Ising model on the three-layer bcc(100) film, with J₁, J₂, W and h

The infinite three-layer bcc(100) film consists of the integer points (x, y, z) with x ≡ y ≡ z mod 2 and z = 0, 2 (type A) or 1 (type B), with metric R² = x² + y² + z². Each site has a spin σ = ±1, and H = Σ J σᵢσⱼ + Σ W σᵢσⱼσₖ − Σ h σᵢ, counting each pair once, with couplings labelled by symmetry class. W acts on every image of the triangle (0,0,0), (2,0,0), (1,1,1) (8/3 per site).

class | R² | example | pairs per site
1 | 3 | (0,0,0) to (1,1,1), A–B | 8/3
2 | 4 | (0,0,0) to (2,0,0), A–A, Δz = 0 | 4/3

Bound the ground-state energy per site, E₀, for (J₁, J₂, W, h) = (−10, 9, 4, 3), (20, 21, −8, 36) and (−3, 1, −1, 1).

With spatial averages M = ⟨σ⟩, C = ⟨σᵢσⱼ⟩ and T = ⟨σᵢσⱼσₖ⟩, the energy per site is E = (8/3)J₁C₁ + (4/3)J₂C₂ + (8/3)WT − (2/3)hM_A − (1/3)hM_B. An inequality that holds in every state of a small cluster can be averaged over all the cluster's symmetry images. That makes it a linear constraint on these moments in any configuration, periodic or not. Below, a, b, c, … are the values on a cluster's sites, in order, and brackets give the classes of their pairs. Each step adds a constraint that the last optimum violates, and minimizes E again. The steps were picked from a wider search, with the final certificate known.

For (−10, 9, 4, 3), E = −2M_A − M_B − (80/3)C₁ + 12C₂ + (32/3)T. Term by term, E ≥ −157/3 at the moments (M_A, M_B, C₁, C₂, T) = (1, 1, 1, −1, −1).
On the pair a (0,0,0), b (2,0,0) [types AA; in class 2], L₁ = ⟨(1−a)(1−b)⟩ = 1 − 2M_A + C₂ ≥ 0. It was −2 at the last optimum; now linear programming gives E ≥ −151/3 at (0, 1, 1, −1, −1).
On (0,0,0), (1,1,1) [types AB; in class 1], L₂ = ⟨(1+a)(1−b)⟩ = 1 + M_A − M_B − C₁ ≥ 0. It was −1; now E ≥ −148/3 at (0, 0, 1, −1, −1).
On the triangle a (0,0,0), b (2,0,0), c (1,1,1) [types AAB; ac, bc in class 1; ab in 2], ⟨(a+b−c)²⟩ = 3 − 4C₁ + 2C₂ ≥ 1, as the sum is odd, so L₃ = 1 − 2C₁ + C₂ ≥ 0. It was −2; now E ≥ −85/3 at (1, 1, 1, 1, −1).
On (0,0,0), (2,0,0), (1,1,1) [types AAB; ac, bc in 1; ab in 2; abc in T], L₄ = ⟨(1−a)(1−b)(1+c)⟩ = 1 − 2M_A + M_B − 2C₁ + C₂ + T ≥ 0. It was −2; now E ≥ −71/3 at (0, 1, 0, −1, −1).
The certificate is E + 71/3 = (8/3)L₂ + (29/3)L₃ + (7/3)L₄ + (2/3)(1 − M_B) + (25/3)(1 + T), in which no term is negative. From above, a search of periodic cells suggests σ = −1 only where x + y + z ≡ 0 mod 4 (6-site cell). Per cell 8 of 16 and 8 of 8 pairs are antiparallel, which matches the optimum, so E₀ = −71/3.
Relative to the ordering energy (a uniformly random configuration’s energy minus this one’s), 71/3, the gap went 121%, 113%, 108%, 20%, 0, and dropping one constraint reopens it to 11% (L₂), 23% (L₃) or 20% (L₄). For general couplings the multipliers are (−8J₁ − 8J₂)/3 on L₂, (4J₁ + 8J₂ − h)/3 on L₃, (h − 4J₁ − 4J₂)/3 on L₄, (4J₁ + 4J₂ + 2h)/3 on (1 − M_B) and (4J₁ + 4J₂ + 8W − h)/3 on (1 + T). Varying h alone, the proof holds for 2 ≤ h ≤ 28. Below 2 the structure is beaten by σ = −1 everywhere, with moments (−1, −1, 1, 1, −1). Above 28 it is beaten by σ = +1 everywhere, with moments (1, 1, 1, 1, 1).

For (20, 21, −8, 36), E = −24M_A − 12M_B + (160/3)C₁ + 28C₂ − (64/3)T. With L₁ to L₄, E ≥ −344/3 at (0, 1, −1, −1, 1).
On the sites of L₂, L₅ = ⟨(1−a)(1−b)⟩ = 1 − M_A − M_B + C₁ ≥ 0. It was −1; now E ≥ −308/3 at (0, 0, −1, −1, 1).
On the sites of L₃, (a+b+c)² ≥ 1 gives L₆ = 1 + 2C₁ + C₂ ≥ 0. It was −2; now E ≥ −184/3 at (0, 1, 0, −1, 1).
On the sites of L₄, L₇ = ⟨(1−a)(1−b)(1−c)⟩ = 1 − 2M_A − M_B + 2C₁ + C₂ − T ≥ 0. It was −2; now E ≥ −112/3 at (0, −1, 0, −1, 1).
The certificate is E + 112/3 = (44/3)L₆ + 12L₇ + (4/3)(1 + C₂) + (28/3)(1 − T). Take σ = +1 only where 2x + 2y + z ≡ 0, 2 mod 8 (6-site cell). Per cell 8 of 16 and 8 of 8 pairs are antiparallel, which matches the optimum, so E₀ = −112/3.
Relative to the ordering energy, 112/3, the gap went 207%, 175%, 64%, 0, and dropping one constraint reopens it to 79% (L₆) or 64% (L₇). For general couplings the multipliers are (4J₁ − h)/3 on L₆, h/3 on L₇, 0 on (1 + M_B), (4J₂ − 4J₁)/3 on (1 + C₂) and (−8W − h)/3 on (1 − T). Varying J₂ alone, the proof holds for J₂ ≥ 20. Below 20 the structure is beaten by σ = −1 on type A and σ = +1 on type B, with moments (−1, 1, −1, 1, 1).

For (−3, 1, −1, 1), E = −(2/3)M_A − (1/3)M_B − 8C₁ + (4/3)C₂ − (8/3)T. With L₁ to L₇, E ≥ −31/3 at (1, 1, 1, 1, 1).
The certificate is E + 31/3 = (1/3)L₁ + L₃ + (1/3)(1 − M_B) + 6(1 − C₁) + (8/3)(1 − T). Take σ = +1 everywhere. Per cell 0 of 8 and 0 of 4 pairs are antiparallel, which matches the optimum, so E₀ = −31/3.
Relative to the ordering energy, 31/3, dropping one constraint reopens the gap to 6.5% (L₃). Dropping just L₁ costs nothing. As C₂ = 1 + L₃ − 2(1 − C₁), and C₂ ≤ 1 always, any configuration within ε of E₀ has 1 − (1/3)ε ≤ C₂ ≤ 1.

The searches whose results were kept took 0.6 s.